Temple and Schur bounds for Mn₅ as a 5-site fragment of the honeycomb lattice

All 5 sites are Mn³⁺ (s = 2). H = Σ J Sᵢ·Sⱼ over 4 bonds (model values, cm⁻¹):
J = 10 on 1–3, 2–4, 3–4, 3–5
Bound E(S), the lowest energy of total spin S, and find the ground state's spin.

Bounds are rounded outwards (lower ones down, upper ones up), and the squared elements w and the terms of Schur's sum are rounded up. Errors and differences come from the printed numbers.

With S(…) summing spins, H is H₀ = 10 S(1,4,5)·S₃ plus V = 10 S₂·S₄. If S(1,5), S(1,4,5) and S(1,3,4,5) have spins a, b and c, H₀ has Kambe's levels ε = −5 b(b+1) + 5 c(c+1) − 30. Also 10 S₂·S₄ ≥ −10×2×(2 + 1) = −60.

By Weyl, a sector's nth level is at least its nth ε − 60; ρ is this bound for n = 2. Its first Kambe state has ⟨H⟩ = η ≥ E, where each bond of V adds J × projection factors × the dot product of the groups it joins. V's squared elements w to other states follow from 6j symbols, and only nonzero ones are listed. Temple gives E ≥ η − Σw/(ρ − η) if η < ρ. The Schur complement gives E ≥ L if L < ρ and Σ w/(ε − 60 − L) ≤ η − L.

S = 2, 65 multiplets: (a, b, c) = (4, 6, 4) at ε = −140, (3, 5, 3) at −120, (4, 5, 3) at −120, (2, 4, 2) at −100, …
  η = −140 + 10×(7/15)×(−10) = −560/3, between −186.6667 and −186.6666, and ρ = −180.
  To (4, 5, 3) at −120: w = 10²×52/33 < 157.58
  To (4, 5, 4) at −80: w = 10²×52/99 < 52.526
  Temple: E ≥ −186.6667 − 210.106/6.6666 ≥ −218.19, worse than Weyl's −200.
  Schur: L = −196.91 works, as 157.58/16.91 + 52.526/56.91 ≤ 9.3188 + 0.923 = 10.2418 ≤ 10.2433.

S = 3, 70 multiplets: (a, b, c) = (4, 6, 4) at ε = −140, (3, 5, 3) at −120, (4, 5, 3) at −120, (2, 4, 2) at −100, …
  η = −140 + 10×(7/15)×(−7) = −518/3, between −172.667 and −172.666, and ρ = −180.
  To (4, 5, 3) at −120: w = 10²×325/99 < 328.3
  To (4, 6, 5) at −90: w = 10²×28/75 < 37.34
  To (4, 5, 4) at −80: w = 10²×637/2475 < 25.74
  To (4, 5, 5) at −30: w = 10²×8/2475 < 0.3233
  Temple fails, as η ≥ ρ.
  Schur: L = −195.35 works, as 328.3/15.35 + 37.34/45.35 + 25.74/55.35 + 0.3233/105.35 ≤ 21.388 + 0.824 + 0.466 + 0.004 = 22.682 ≤ 22.683.

S = 1, 45 multiplets: (a, b, c) = (3, 5, 3) at ε = −120, (4, 5, 3) at −120, (2, 4, 2) at −100, (3, 4, 2) at −100, …
  η = −120 + 10×(3/5)×(−8) = −168. The lowest ε is degenerate, so Weyl's E ≥ −180 stands.

S = 4, 64 multiplets: (a, b, c) = (4, 6, 4) at ε = −140, (3, 5, 3) at −120, (4, 5, 3) at −120, (2, 4, 2) at −100, …
  η = −140 + 10×(7/15)×(−3) = −154, and ρ = −180.
  To (4, 5, 3) at −120: w = 10²×13/3 < 433.4
  To (4, 6, 5) at −90: w = 10²×196/275 < 71.28
  To (4, 5, 4) at −80: w = 10²×13/275 < 4.728
  To (4, 5, 5) at −30: w = 10²×56/9075 < 0.6171
  Temple fails, as η ≥ ρ.
  Schur: L = −191.98 works, as 433.4/11.98 + 71.28/41.98 + 4.728/51.98 + 0.6171/101.98 ≤ 36.177 + 1.698 + 0.091 + 0.007 = 37.973 ≤ 37.98.

Diagonalization certifies −191.0894 ≤ E(2) ≤ −191.0893. Errors from that upper end, relative to η − E ≈ −186.6666 + 191.0893 = 4.4227, with Schur and Ritz keeping the lowest Kambe states exactly:
  Weyl: ≥ −200 (201%)
  Temple: ≥ −218.19 (613%)
  1 state: ≥ −196.91 (132%), ≤ −186.6666 (100%)
  3 states: ≥ −192.18 (25%), ≤ −190.08 (23%)
  6 states: ≥ −191.34 (5.7%), ≤ −190.53 (13%)
  12 states: ≥ −191.179 (2.0%), ≤ −190.95 (3.1%)
  24 states: ≥ −191.0921 (0.063%), ≤ −191.0845 (0.11%)
Second-order perturbation theory, −186.6666 − 157.58/20 − 52.526/60 ≈ −195.42, is too low by 97.9% of η − E.

For other spins Weyl gives E(5) ≥ −200 from (4, 6, 4), E(6) ≥ −200 from (4, 6, 4), E(0) ≥ −160 from (2, 4, 2), and no less for the rest. Schur improves that to E(5) ≥ −186.85 and E(6) ≥ −151.56. That leaves S = 2, 3 and 4 open. With every sector diagonalized, E(2) ≤ −191.0893 and any other spin has E ≥ −181.738, so 2 is lowest, by at least 9.3513 cm⁻¹.